Gap at charge neutrality of a Dirac cone in an oblique superlattice with plane group p2

In the infinite plane, H = σ·p + U + mσz with p = −i∇ and

U = 0.4 C₁
m = 0.1 + 0.5 C₂
C₁ = cos y
C₂ = cos(x − y)

The coordinates are the phases of the reciprocal basis vectors b₁ and b₂, the second anticlockwise of the first, and energies are in units of ħ|b₁| times the cone's velocity. Reciprocal vectors G = (h, j) have integer entries, and |G|² = h² + 0.5hj + 1.5j². Number the bands in order as …, −1, 1, …, continuing from the bare cones. Bound Δ = min E₁(k) − max E₋₁(k). Γ is the point k = 0.

Bounds, including those on ‖W‖ and |k| below, are rounded outwards (lower ones down, upper ones up). Percentages and bounds on Δ come from the printed numbers.

Term-by-term estimates bound the two entries of W = U + mσz: −0.8 ≤ 0.1 + 0.4 C₁ + 0.5 C₂ ≤ 1 and −1 ≤ −0.1 + 0.4 C₁ − 0.5 C₂ ≤ 0.8. So ‖W‖ ≤ 1.

H has no lowest level, so a truncated matrix A gives no bound by itself. In the window |E| < 0.62, and for |k| ≤ 0.723, an omitted wave keeps a margin d = |G| − 0.723 − 1 − 0.62. If every d is positive, the omitted block of H − E has an inverse between ±1/d, even while W is being switched on. So by the Schur complement, with N states kept, bands −1 and 1 lie between levels N/2 and N/2 + 1 of A − R and the same levels of A + R, where R = Σ W|p⟩⟨p|W/d over the omitted states. A bound counts only if it falls inside the window. Where a coarse search puts the edges:

states | least d | E₋₁ at (0, 0), in A | certified | E₁ at (0, 0), in A | certified
18 | (√4 − 0.723) − 1.62 ≈ −0.34 | −0.0791 | no bound | 0.0791 | no bound
46 | (√9 − 0.723) − 1.62 ≈ 0.66 | −0.07913 | [−0.07922, −0.07904] | 0.07913 | [0.07904, 0.07922]
90 | (√18 − 0.723) − 1.62 ≈ 1.90 | −0.07912 | [−0.07914, −0.07911] | 0.07912 | [0.07911, 0.07914]

The lattice's symmetries, with the spin turned to match, leave 1/2 of the zone, a polygon with corners (3/23, −12/23), (−3/23, 12/23), (14/23, −10/23), (9/23, 10/23) and (9/23, −13/23).

k | bare cones | E₋₁ | E₁
(0, 0) | 0, 0 | [−0.080, −0.079] | [0.079, 0.080]
(1/2, 0) | −0.50, 0.50 | [−0.412, −0.410] | [0.410, 0.412]
(0, 1/2) | −0.61, 0.61 | [−0.538, −0.537] | [0.537, 0.538]
(1/2, −1/2) | −0.71, 0.71 | [−0.441, −0.440] | [0.440, 0.441]
(3/23, −12/23) | −0.63, 0.63 | [−0.517, −0.516] | [0.516, 0.517]
(14/23, −10/23) | −0.72, 0.72 | [−0.461, −0.460] | [0.460, 0.461]

A is affine in k. On a triangle, the top Ritz value of A + R in the centre's states up to band −1 is convex, and so greatest at a corner. Six triangles give E₋₁ ≤ −0.028:

corners | top Ritz value there
(−3/46, 6/23), (−3/23, 12/23), (9/46, 5/23) | −0.285, −0.503, −0.311
(0, 0), (−3/46, 6/23), (9/46, 5/23) | −0.028, −0.270, −0.334
(3/23, −12/23), (0, 0), (9/23, 10/23) | −0.035, −0.035, −0.289
(3/23, −12/23), (14/23, −10/23), (9/23, −13/23) | −0.465, −0.390, −0.458
(3/23, −12/23), (14/23, −10/23), (9/23, 10/23) | −0.202, −0.430, −0.134
(9/46, 5/23), (−3/23, 12/23), (9/23, 10/23) | −0.341, −0.471, −0.421

For E₁, add to A − R a large multiple of the projector on the centre's states up to band −1. By its rank, the least eigenvalue is still at most the level that bounds E₁. That is concave, and so least at a corner. Six triangles give E₁ ≥ 0.028:

corners | least eigenvalue there
(−3/46, 6/23), (−3/23, 12/23), (9/46, 5/23) | 0.284, 0.503, 0.311
(0, 0), (−3/46, 6/23), (9/46, 5/23) | 0.028, 0.270, 0.333
(3/23, −12/23), (0, 0), (9/23, 10/23) | 0.032, 0.035, 0.287
(3/23, −12/23), (14/23, −10/23), (9/23, −13/23) | 0.465, 0.389, 0.458
(3/23, −12/23), (14/23, −10/23), (9/23, 10/23) | 0.199, 0.430, 0.130
(9/46, 5/23), (−3/23, 12/23), (9/23, 10/23) | 0.341, 0.470, 0.420

Conversely, E₋₁ ≥ −0.079139 at Γ and E₁ ≤ 0.079139 there too, so Δ ≤ 0.158278. The slack is the distance to that, as a share of its size. Now bisect the worst cell repeatedly, each half keeping its parent's bound if that is better.

triangles | max E₋₁ ≤ | min E₁ ≥ | Δ ≥ | slack | time
6 + 6 | −0.028 | 0.028 | 0.056 | 65% | 0.1 s
24 + 24 | −0.065 | 0.065 | 0.130 | 18% | 0.7 s
100 + 100 | −0.079109 | 0.079109 | 0.158218 | 0.038% | 3.5 s

So 0.158218 ≤ Δ ≤ 0.158278. Discarding the cells whose bounds rule them out puts the maximum within 0.0049 of Γ and the minimum within 0.0049 of Γ, up to symmetry.